A waveguide of width 3 with two bulges

x | 0 | 4 | 10 | 11 | 13 | 19 | 21
ceiling | 3 | 3 | 2 | 3 | 7 | 3 | 2
floor | 0 | −1 | 0 | 1 | 2 | 1 | −1

Two hard walls run straight between these heights, and level beyond them. Bound the eigenvalues λₙ of −∇² below the continuum.

Bounds are rounded outwards (lower ones down, upper ones up), and all levels with the potential V are rounded down. Gaps and percentages come from the printed numbers.

The continuum's edge is π²/9 = 1.096623. A cross-section of width w costs at least V = π²/w², so the lowest level of −f″ + Vf is a lower bound. Trial states f(x) times the local transverse ground state instead see W = V + (π²(a² + ab + b²)/3 + (a − b)²/4)/w², where a and b are the floor's and ceiling's slopes. So every level of −f″ + Wf is an upper bound (Born–Huang).

x | w | a, b | Ww²
0 to 4 | 3 to 4 | −1/4, 0 | 49π²/48 + 1/64 = 10.09
4 to 10 | 4 to 2 | 1/6, −1/6 | 109π²/108 + 1/36 = 9.989
10 to 11 | 2 | 1, 1 | 2π² = 19.74
11 to 13 | 2 to 5 | 1/2, 2 | 11π²/4 + 9/16 = 27.70
13 to 19 | 5 to 2 | −1/6, −2/3 | 43π²/36 + 1/16 = 11.85
19 to 21 | 2 to 3 | −1, −1/2 | 19π²/12 + 1/16 = 15.69

At the energy edge − κ², the solution that decays on the left starts with f′/f = κ. By Sturm, a level lies lower exactly if f has a node or ends with f′/f < −κ. In unit steps, integrate with each step's least V at κ = 0.66, and with its largest W at κ = 0.39. The integration carries unrounded values.

to x | w there | least V | f′/f | largest W | f′/f
1 | 13/4 | 0.934 | 0.567 | 1.121 | 0.407
2 | 7/2 | 0.806 | 0.458 | 0.955 | 0.297
3 | 15/4 | 0.702 | 0.343 | 0.824 | 0.131
4 | 4 | 0.617 | 0.221 | 0.718 | −0.101
5 | 11/3 | 0.617 | 0.144 | 0.743 | −0.355
6 | 10/3 | 0.734 | 0.189 | 0.899 | −0.629
7 | 3 | 0.888 | 0.340 | 1.110 | −1.168
8 | 8/3 | 1.097 | 0.556 | 1.405 | node
9 | 7/3 | 1.388 | 0.790 | 1.835 | –
10 | 2 | 1.813 | 1.036 | 2.497 | –
11 | 2 | 2.467 | 1.321 | 4.935 | –
12 | 7/2 | 0.806 | 0.645 | 6.926 | –
13 | 5 | 0.395 | 0.206 | 2.262 | –
14 | 9/2 | 0.395 | −0.070 | 0.585 | –
15 | 4 | 0.487 | −0.275 | 0.741 | –
16 | 7/2 | 0.617 | −0.445 | 0.967 | –
17 | 3 | 0.806 | −0.533 | 1.317 | –
18 | 5/2 | 1.097 | −0.283 | 1.896 | –
19 | 2 | 1.579 | 0.550 | 2.963 | –
20 | 5/2 | 1.579 | 0.885 | 3.922 | –
21 | 3 | 1.097 | 0.713 | 2.510 | –

The first ends above −0.66 with no node, so no level is below 0.6610. The second has a node, so λ₁ ≤ 0.9446. These and finer steps give these levels, where with V only the first is a bound:

step | levels with V | with W
1 | 0.6672, 0.8042 | 0.9381
1/4 | 0.7322, 0.8422 | 0.8854, 1.0265
1/32 | 0.7553, 0.8546 | 0.8718, 0.9974

Cutting off a lead 1.5 widths down with a Robin wall of coefficient κ leaves a tail that costs at least its threshold minus κ². So λₙ is at least the smaller of that and the cut region's n-th level, which finite elements bound by Lehmann–Goerisch. The same functions, with tails that decay at the rate κ, give upper bounds. Binding is the edge minus the upper bound.

n | κ | lower | upper | binding/edge | gap/binding
1 | 0.4783 | 0.867759 | 0.867760 | 20.9% | 0.00044%
2 | 0.4235 | 0.917172 | 0.917174 | 16.4% | 0.0011%

Neumann cuts at x = 0 and 21 leave level 3 at or above 1.188, so exactly two levels lie below the edge. Of the binding energies of the first two, in steps of 1/32, V gives 149% and 135%, and W gives 98% and 55%.